Bose–Hubbard model on the strained honeycomb lattice at fixed chemical potential: moment bootstrap

Each site of the infinite strained honeycomb lattice (zigzag chains, joined by vertical bonds) holds any number of bosons, n = b†b. A site has 2 zigzag bonds and 1 vertical bond.
H = −Σ_zigzag (b_i†b_j + h.c.) − 2 Σ_vertical (b_i†b_j + h.c.) + 15 Σ n_i(n_i − 1) − 30 Σ n_i.
Bound e, the lowest energy per site over all particle numbers.

Bounds and proved ranges are rounded outwards (lower ends down, upper ends up). Gaps come from the rounded bounds.

For a first lower bound, dropping (b_i − b_j)†(b_i − b_j) ≥ 0 from every bond leaves 15n(n − 1) − 34n on each site. For n = 0, 1, 2, … this convex function starts 0, −34, −38, −12, 44, so e ≥ −38.

Trial states give the upper bounds −32.59 from a mean-field product with ⟨n⟩ = 1.55 and |⟨b⟩| = 0.90; −32.85 from a product of clusters of 4 sites.

The bootstrap works with the moments of a large periodic lattice's ground state, which stays a ground state when averaged over the space group, complex conjugation and the global phase. Let 1 be a neighbour of site 0 across a zigzag bond and 2 be a neighbour across a vertical bond, and average over the choices. Then
e = −30⟨n⟩ + 15⟨b†²b²⟩ − 2⟨b₀†b₁⟩ − 2⟨b₀†b₂⟩.
Minimizing this under constraints that the ground state obeys gives a lower bound. For any operators O, the matrix ⟨O†O′⟩ is positive (positivity), and ⟨[H, O]⟩ = 0 (stationarity). As no O can lower the energy, the matrix G(O, O′) = ½⟨O†[H, O′] + O′†[H, O]⟩ is positive too (stability). For example,
G(b, b) = 30⟨n⟩ − 30⟨b†²b²⟩ + 2⟨b₀†b₁⟩ + 2⟨b₀†b₂⟩
G(b†, b†) = −30 + 30⟨n⟩ + 30⟨b†²b²⟩ − 2⟨b₀†b₁⟩ − 2⟨b₀†b₂⟩
G(n, n) = 2⟨b₀†b₁⟩ + 2⟨b₀†b₂⟩
G(b², b²) = 30⟨b†²b²⟩ − 60⟨b†³b³⟩ + 4⟨b₀†²b₀b₁⟩ + 4⟨b₀†²b₀b₂⟩
G(b†b², b†b²) = −60⟨b†³b³⟩ − 30⟨b†⁴b⁴⟩ + 4⟨b₀†²b₀b₁⟩ + 4⟨b₀†²b₀b₂⟩ + 2⟨b₀†³b₀²b₁⟩ + 2⟨b₀†³b₀²b₂⟩
G(b†², b†²) = −60 + 240⟨n⟩ + 330⟨b†²b²⟩ + 60⟨b†³b³⟩ − 8⟨b₀†b₁⟩ − 8⟨b₀†b₂⟩ − 4⟨b₀†²b₀b₁⟩ − 4⟨b₀†²b₀b₂⟩
G(b, b†b²) = −30⟨b†³b³⟩ + 2⟨b₀†²b₀b₁⟩ + 2⟨b₀†²b₀b₂⟩

The first rung is positivity for the operators 1, b₀², b₀³, and b, b† and n on site 0 and its 3 neighbours. Later rungs add stationarity and stability, which grow with the moments in use, and these groups of operators with their adjoints (not counting any that the first rung has):
hops (6 operators): b_i†b_j, n_j on bonds at site 0
far (30 operators): b within three steps
two-step (18 operators): b_i†b_k for two-step paths that contain site 0
cubics (32 operators): b_i, n_i b_i, n_i b_j, b_i†b_j² on the hops' bonds
pairs (13 operators): b_i², b_i b_j there
quartics (19 operators): b_i†²b_i², b_i†²b_i b_j, n_i n_j there
integers: ⟨O†(n₀ − m)(n₀ − m − 1)O′⟩ is positive, for m = 0…3 and O of degree 2 or less
Each dual certificate is checked in interval arithmetic. Its residual is controlled by a priori bounds ⟨b†ᵏbᵏ⟩ ≤ 2.2, 2.5, 1.7, 0.44, … for k = 1, 2, …, which follow from G(bᵏ, bᵏ) ≥ 0.

Each row keeps the earlier constraints. Where there was a choice, the first column shows the gap that each candidate would leave, and the best was taken. Gaps to −32.85 are relative to the size of the best trial state's hopping energy, which is 3.47.
gap if added | added | moments | largest matrix | e ≥ | gap | seconds (other candidates excluded)
– | first rung | 11 | 5 | −40.02 | 207% | 0.02
– | stationarity and stability | 21 | 5 | −40.02 | 207% | 0.03
hops 67%, far 207%, two-step 150%, cubics 96%, pairs 207%, quartics 102%, integers 148% | hops | 80 | 11 | −35.19 | 67% | 0.06
far 67%, two-step 60%, cubics 66%, pairs 67%, quartics 26%, integers 61% | quartics | 179 | 30 | −33.74 | 26% | 0.1
far 26%, two-step 22%, cubics 25%, pairs 26%, integers 22% | two-step | 269 | 48 | −33.62 | 22% | 0.2
far 22%, cubics 22%, pairs 22%, integers 18% | integers | 284 | 48 | −33.48 | 18% | 0.2
far 18%, cubics 17%, pairs 18% | cubics | 479 | 48 | −33.45 | 17% | 0.6
far 15%, pairs 17% | far | 881 | 48 | −33.37 | 15% | 2
– | pairs | 881 | 48 | −33.37 | 15% | 2
The last rung has 125 stationarity equations. Its gap is 46% without stability, 23% without quartics, 20% without hops, 19% without integers, 18% without cubics, 17% without far, 16% without two-step and still 15% without stationarity or without pairs.

Some optimal moments of the first and last rungs follow. They are uncertified, and quantities at an optimum use their unrounded values. Extremizing a moment on the last rung, with the energy held below the best trial state's, proves a range for it. A dash marks a first-rung moment that isn't in e.
moment | first rung | last rung | proved range
⟨n⟩ | 1.63 | 1.58 | 1.35 to 1.81
⟨b†²b²⟩ | 1.03 | 1.20 | 0.72 to 1.66
⟨b₀†b₁⟩ | 1.63 | 0.90 | 0.46 to 1.07
⟨b₀†b₂⟩ | 1.63 | 1.03 | 0.65 to 1.17
⟨n₀n₁⟩ | – | 2.44 | 1.76 to 3.21
⟨b†³b³⟩ | – | 0.09 | 0.01 to 0.20
At the last optimum, G(b, b†b²)² ≤ G(b, b) G(b†b², b†b²) reads 1.72² ≤ 15.4 × 3.57. The density is strictly between 1 and 2, which excludes a Mott insulator of integer filling. In all, −33.37 ≤ e ≤ −32.85. Fitted to the last rung's moments, the operator A ≈ b₀ + 2.26n₀b₀ − 1.46 Σ_zigzag b_j − 2.54 Σ_vertical b_j + 0.69n₀ Σ_zigzag b_j + 1.1n₀ Σ_vertical b_j − 0.47 Σ_zigzag n_j b_j − 0.55 Σ_vertical n_j b_j has ⟨A†A⟩ = 0.092 before rounding, against 1.6 for its first term alone, so its square is a nearly tight constraint.

With stationarity, stability, hops, quartics and two-step added, at other chemical potentials:
coefficient of Σ n | e ≥ | trial state's e | ⟨n⟩
−15 | −15.478 | −15.385 | 0.968 to 1.022
−45/2 | −23.18 | −22.88 | 0.98 to 1.35
−75/2 | −47.12 | −46.08 | 1.65 to 2.08
−45 | −61.78 | −61.08 | 1.85 to 2.27